Bounds on the spin states of two spin-1 ions joined by two ligands at 105°

The cluster has eight orbitals and 12 electrons, with model parameters in eV:
- ions A and B: orbitals d₁ and d₂ at ε = −4.4; U = 4, J = 0.8
- ligands L and M: orbitals x and y at ε = −6; U = 3, J = 0.6
Each atom has Σ εᵢnᵢ + U Σ nᵢ↑nᵢ↓, plus Kanamori's (U − 5J/2)nᵢnⱼ − 2J Sᵢ·Sⱼ + J(c†ᵢ↑c†ᵢ↓cⱼ↓cⱼ↑ + h.c.) for each pair of its orbitals. The hopping −t Σσ (c†ᵢσ cⱼσ + h.c.) has t = 0.48 for A(d₁)–L(x) and A(d₁)–M(x); t = −0.48 for B(d₁)–L(x) and B(d₁)–M(x); t = 0.37 for A(d₁)–L(y), B(d₁)–L(y), A(d₁)–M(y) and B(d₁)–M(y); t = 0.1 for A(d₁)–B(d₁).

E(S) is this finite model's lowest energy with total spin S, measured from −38.4 eV, the rounded minimum without hopping. Which spin is lowest, and how much of the Hilbert space does a proof need?

Bounds are rounded outwards (lower ones down, upper ones up, after a tiny safety margin that can shift even round values). Unless stated otherwise, differences and percentages come from the printed numbers.

Write n(s) for an atom with n electrons and spin s. The atomic multiplets used below are
- A and B: 1(1/2) at −4.4; 2(1) at −7.2; 2(0) at −5.6; 3(1/2) at −5.2
- L and M: 2(1) at −10.8; 2(0) at −9.6 and −8.4; 3(1/2) at −12; 4(0) at −12

Sort the states of spin S into classes by the multiplet on each atom, merging classes that differ by a symmetry of the bond pattern. If a state's parts have lengths xₖ, then ⟨H⟩ ≥ Σ fₖxₖ² − 2Σ τₖₗxₖxₗ, where fₖ is class k's atomic energy and τₖₗ, for l < k, is the norm of the hopping between two classes. So this comparison matrix's lowest eigenvalue bounds E(S) from below. H also conserves the parity of the electron count in each of {A(d₁), L(x), L(y), M(x), M(y), B(d₁)}, A(d₂) and B(d₂), so each parity sector can have its own matrix, and E(S) is at least the least of their bounds. Numerically a lowest state lies in (even, odd, odd) for S = 0, 1 and 2. There the matrix has nine classes for S = 0, nine classes for S = 1 and four classes for S = 2. Hopping within a class lowers f by the amount shown.

class | A L M B | f | τ to earlier rows, S = 0 | τ to earlier rows, S = 1 | τ to earlier rows, S = 2 | x² at the bound, S = 0 | true weight
1 | 2(1) 4(0) 4(0) 2(1) | 0 | – | – | – | 0.705 | 0.770
2 | 2(1) 4(0) 4(0) 2(0) | 1.6 | no such state | – | no such state | – | –
3 | 3(1/2) 4(0) 3(1/2) 2(1) | 2 | 1.21 to 1, 0.0500 within | 1.21 to 1, 0.857 to 2, 0.100 within | 1.21 to 1, 0.100 within | 0.252 | 0.214
4 | 2(0) 4(0) 4(0) 2(0) | 3.2 | – | no such state | no such state | 0.0007 | 0.00002
5 | 3(1/2) 4(0) 3(1/2) 2(0) | 3.6 | 0.0866 to 3, 1.21 to 4, 0.0500 within | 0.857 to 2, 0.0866 to 3, 0.0500 within | no such state | 0.006 | 0.0007
6 | 3(1/2) 3(1/2) 3(1/2) 3(1/2) | 4 | 0.889 to 3, 0.889 to 5 | 0.916 to 3, 0.756 to 5 | 0.960 to 3 | 0.012 | 0.008
7 | 3(1/2) 4(0) 4(0) 1(1/2) | 4.8 | 0.173 to 1, 1.05 to 3, 0.100 to 4, 0.606 to 5 | 0.141 to 1, 0.141 to 2, 1.05 to 3, 0.606 to 5 | no such state | 0.017 | 0.004
8 | 3(1/2) 4(0) 2(1) 3(1/2) | 5.2 | 0.429 to 3, 0.742 to 5 | 0.742 to 3, 0.606 to 5 | 0.857 to 3 | 0.002 | 0.001
9 | 3(1/2) 4(0) 2(0) 3(1/2) | 6.4 | 0.742 to 3, 0.429 to 5 | 0.742 to 3, 0.429 to 5 | no such state | 0.003 | 0.002
10 | 3(1/2) 4(0) 2(0) 3(1/2) | 7.6 | 0.742 to 3, 0.429 to 5 | 0.742 to 3, 0.429 to 5 | no such state | 0.002 | 0.0002

With their entries unrounded, the matrices' lowest eigenvalues are at least −0.7508, −0.8994 and −0.6576. Next, keep all states below a cut in f. Alone they give an upper bound. Keeping their coupling to the rest, whose own block is replaced by floors from its comparison matrix, gives a lower bound. For S = 0 the cuts keep 1, 17, 129 and 230 of 336 states. The last row is a verified diagonalization, and the others took 1.3 s in all.

method | E(0) | E(1) | E(2)
classes by charge alone | ≥ −1.3772 | ≥ −1.1413 | ≥ −0.7052
classes by multiplet | ≥ −0.8579 | ≥ −1.1256 | ≥ −0.7052
classes by multiplet and parity | ≥ −0.7508 | ≥ −0.8994 | ≥ −0.6576
cut at 1 eV | [−0.751, 0.001] | [−0.900, 0.001] | [−0.658, 0.001]
cut at 3 eV | [−0.751, −0.573] | [−0.6495, −0.5717] | [−0.6204, −0.5674]
cut at 6 eV | [−0.6480, −0.6296] | [−0.6391, −0.6266] | [−0.6204, −0.6203]
cut at 10 eV | [−0.6480, −0.6479] | [−0.6391, −0.6390] | [−0.6204, −0.6203]
all states | [−0.64799, −0.64798] | [−0.63906, −0.63905] | [−0.62037, −0.62036]

For S = 0 the multiplet bound in the sector shown misses the last row's upper end by 0.10282 eV, or 16% of |E(0)|, which measures the gain from hopping. Making the true state's couplings between classes all negative accounts for 0.1% of the unrounded slack; that part is interference around loops of classes. The ground state is a singlet, and the triplet is 8.92 to 8.94 meV higher. Given its upper bound, the rows down to the cut at 6 eV already exclude the other spins shown. Comparing the bounds by multiplet and parity with each other would wrongly favour S = 1. Successive intervals from S = 0 are in the ratio 1 : 2.09, where a Heisenberg coupling gives 1 : 2 and pure double exchange gives equal ones.

With every hopping scaled, the bound by multiplet and parity and a numerical eigenvector give these brackets.

factor | E(0) | E(1) | E(2) | width/|E(0)|
0.25 | [−0.0472, −0.0459] | [−0.0480, −0.0457] | [−0.04596, −0.04518] | 2.8%
0.5 | [−0.191, −0.178] | [−0.204, −0.177] | [−0.1800, −0.1739] | 7.3%
1.5 | [−1.612, −1.296] | [−1.990, −1.274] | [−1.313, −1.224] | 24%
2 | [−2.668, −2.051] | [−3.356, −2.013] | [−2.063, −1.914] | 30%